First hole band in a continuum model of twisted bilayer WSe₂ at 1.5°, with a 20 meV bias

Take a moiré period of 12.7 nm and a mass of 0.43 mₑ, rounded so that a wave p = (h, j), in reciprocal vectors 60° apart, costs 29|p|² = 29(h² + hj + j²) meV. Summing over g = (1, 0), (−1, 1), (0, −1), and with illustrative couplings, one valley's holes see −10 Σ cos(g·r + 50°) + 10 in layer 1 and −10 Σ cos(g·r − 50°) − 10 in layer 2. Tunnelling out of layer 2 multiplies by −24 Σ exp(iq·r), over q = (−1/3, −1/3), (2/3, −1/3), (−1/3, 2/3). Bloch vector k has p = k + G + K in layer 1 and k + G − K in layer 2, with K = (1/3, 1/3). G is any reciprocal vector. With bands E₁(k) ≤ E₂(k) ≤ …, bound the first one's width W and the gap Δ = min E₂ − max E₁, and test whether the band is topological.

Bounds not marked as approximate are rounded outwards (lower ones down, upper ones up), scaled squared distances up and margins down. Percentages and bounds on W and Δ come from the printed numbers.

The potential is at least −29.3 and the tunnelling at most 72 in norm, so H ≥ 29|p|² − 101.3. Using that on the waves beyond a cutoff, in the Schur complement, gives a lower matrix to set against Ritz's. At Γ and ±K, combine each wave with its turns by 120°, which takes (1, 0) to (−1, 1), and by 240°, weighted by 1, ωᵐ and ω²ᵐ, with ω = exp(2πi/3). H conserves this rotation index m, and the waves with |p|² ≤ 1/3 give these small matrices:

k | m | layer: diagonal entry | size of coupling | lowest level ≤ | with more waves
Γ | 0 | 1: 29/3 + 10 − 10 cos 50° ≈ 13.239; 2: 29/3 − 10 − 10 cos 50° ≈ −6.761 | 48 | −45.791 | [−58.894, −58.893]
Γ | 1 | 1: 29/3 + 10 − 10 cos 170° ≈ 29.515; 2: 29/3 − 10 − 10 cos 170° ≈ 9.515 | 24 | −6.485 | [−30.420, −30.419]
Γ | 2 | 1: 29/3 + 10 − 10 cos 290° ≈ 16.2465; 2: 29/3 − 10 − 10 cos 290° ≈ −3.7535 | 24 | −19.753 | [−31.855, −31.854]
K | 0 | 1: 29/3 + 10 − 10 cos 50° ≈ 13.239; 2: −10 | 24√3 | −41.543 | [−59.385, −59.384]
K | 1 | 1: 29/3 + 10 − 10 cos 290° ≈ 16.2465 | – | 16.247 | [−28.015, −28.014]
K | 2 | 1: 29/3 + 10 − 10 cos 170° ≈ 29.515 | – | 29.515 | [−27.988, −27.987]
−K | 0 | 1: 10; 2: 29/3 − 10 − 10 cos 50° ≈ −6.761 | 24√3 | −40.786 | [−59.185, −59.184]
−K | 1 | 2: 29/3 − 10 − 10 cos 290° ≈ −3.7535 | – | −3.753 | [−30.009, −30.008]
−K | 2 | 2: 29/3 − 10 − 10 cos 170° ≈ 9.515 | – | 9.515 | [−28.916, −28.915]

In the whole zone |k| ≤ 1/√3, and one lower matrix serves for all levels below −27 if the omitted waves lie higher:

waves | omitted waves at least | upper − lower for E₁ and E₂ at the corners
24 | 29(√(13/3) − 1/√3)² − 101.3 ≈ −36 | no bound
42 | 29(√(19/3) − 1/√3)² − 101.3 ≈ 8 | up to about 1.9
72 | 29(√(31/3) − 1/√3)² − 101.3 ≈ 100 | up to about 0.011
108 | 29(√(49/3) − 1/√3)² − 101.3 ≈ 247 | up to about 4.1×10⁻⁵

The rotations and a mirror with complex conjugation leave 1/6 of the zone, a triangle with corners Γ = (0, 0), K′ = (2/3, −1/3) and K = (1/3, 1/3) (K′ is equivalent to −K). Cut it into cells, and let μ ≤ E₁ be the lower matrix's least eigenvalue. For any point c, μ − 29|k − c|² is concave in k, so its least value at the corners bounds the whole cell. With rounded entries, four triangles give E₁ ≥ −61.126:

corners | μ there | c | 29 × squared distance to c | least difference
Γ, (1/3, −1/6), (1/6, 1/6) | −58.894, −59.080, −59.149 | (0.18, 0) | 0.940, 0.747, 0.747 | −59.896
(1/6, 1/6), (1/3, −1/6), K | −59.149, −59.080, −59.385 | (0.33, 0.09) | 0.581, 1.886, 1.741 | −61.126
(1/3, −1/6), (1/2, 0), K | −59.080, −59.243, −59.385 | (0.33, 0.09) | 1.886, 0.630, 1.741 | −61.126
(1/3, −1/6), K′, (1/2, 0) | −59.080, −59.185, −59.243 | (0.51, −0.16) | 0.941, 0.796, 0.699 | −60.021

From above, freeze each cell's lowest state at its centre. Its energy is convex in k, so the corners prove E₁ ≤ −57.092:

corners | frozen state's energy there
Γ, (1/3, −1/6), (1/6, 1/6) | −58.016, −58.236, −58.279
(1/6, 1/6), (1/3, −1/6), K | −58.888, −57.092, −57.624
(1/3, −1/6), (1/2, 0), K | −57.154, −58.996, −57.565
(1/3, −1/6), K′, (1/2, 0) | −58.312, −58.385, −58.410

E₂ is bounded from below like E₁, after adding to the lower matrix a large multiple of the projector on the centre's lowest state, which has rank one. Conversely, E₁ ≤ −59.38414 at K, E₁ ≥ −58.89339 at Γ and E₂ ≤ −31.85425 at Γ, so Δ ≤ 27.03914 and W ≥ 0.49075. The slack is the distance to that, as a share of it. Now bisect the worst cell repeatedly, each half keeping its parent's bound if that is better. Here the corner values and distances aren't rounded.

triangles, at most | min E₁ ≥ | max E₁ ≤ | min E₂ ≥ | W ≤ | slack | time
4 | −61.048 | −57.092 | −33.564 | 3.956 | 706% | 0.3 s
16 | −59.719 | −58.560 | −31.893 | 1.159 | 136% | 1.4 s
64 | −59.3864 | −58.8888 | −31.8543 | 0.4976 | 1.4% | 5.8 s
256 | −59.38416 | −58.89338 | −31.85426 | 0.49078 | 0.0061% | 15 s

So 0.49075 ≤ W ≤ 0.49078 and 27.03912 ≤ Δ ≤ 27.03914 meV. The band is isolated, with Δ/W ≥ 55, and has m = 0, 0 and 0 at Γ, K and −K. Up to sign, their sum is the Chern number modulo 3, so that is a multiple of 3, perhaps zero.

As the tunnelling varies from its 24 meV, these are the lowest state's m and the least margin by which it lies below the next:

tunnelling | Γ | K | −K
2 | 0, by 4.6 | 0, by 21 | 0, by 4.8
5 | 0, by 7.9 | 0, by 22 | 0, by 8.6
12 | 0, by 16 | 0, by 26 | 0, by 18
30 | 0, by 30 | 0, by 33 | 0, by 32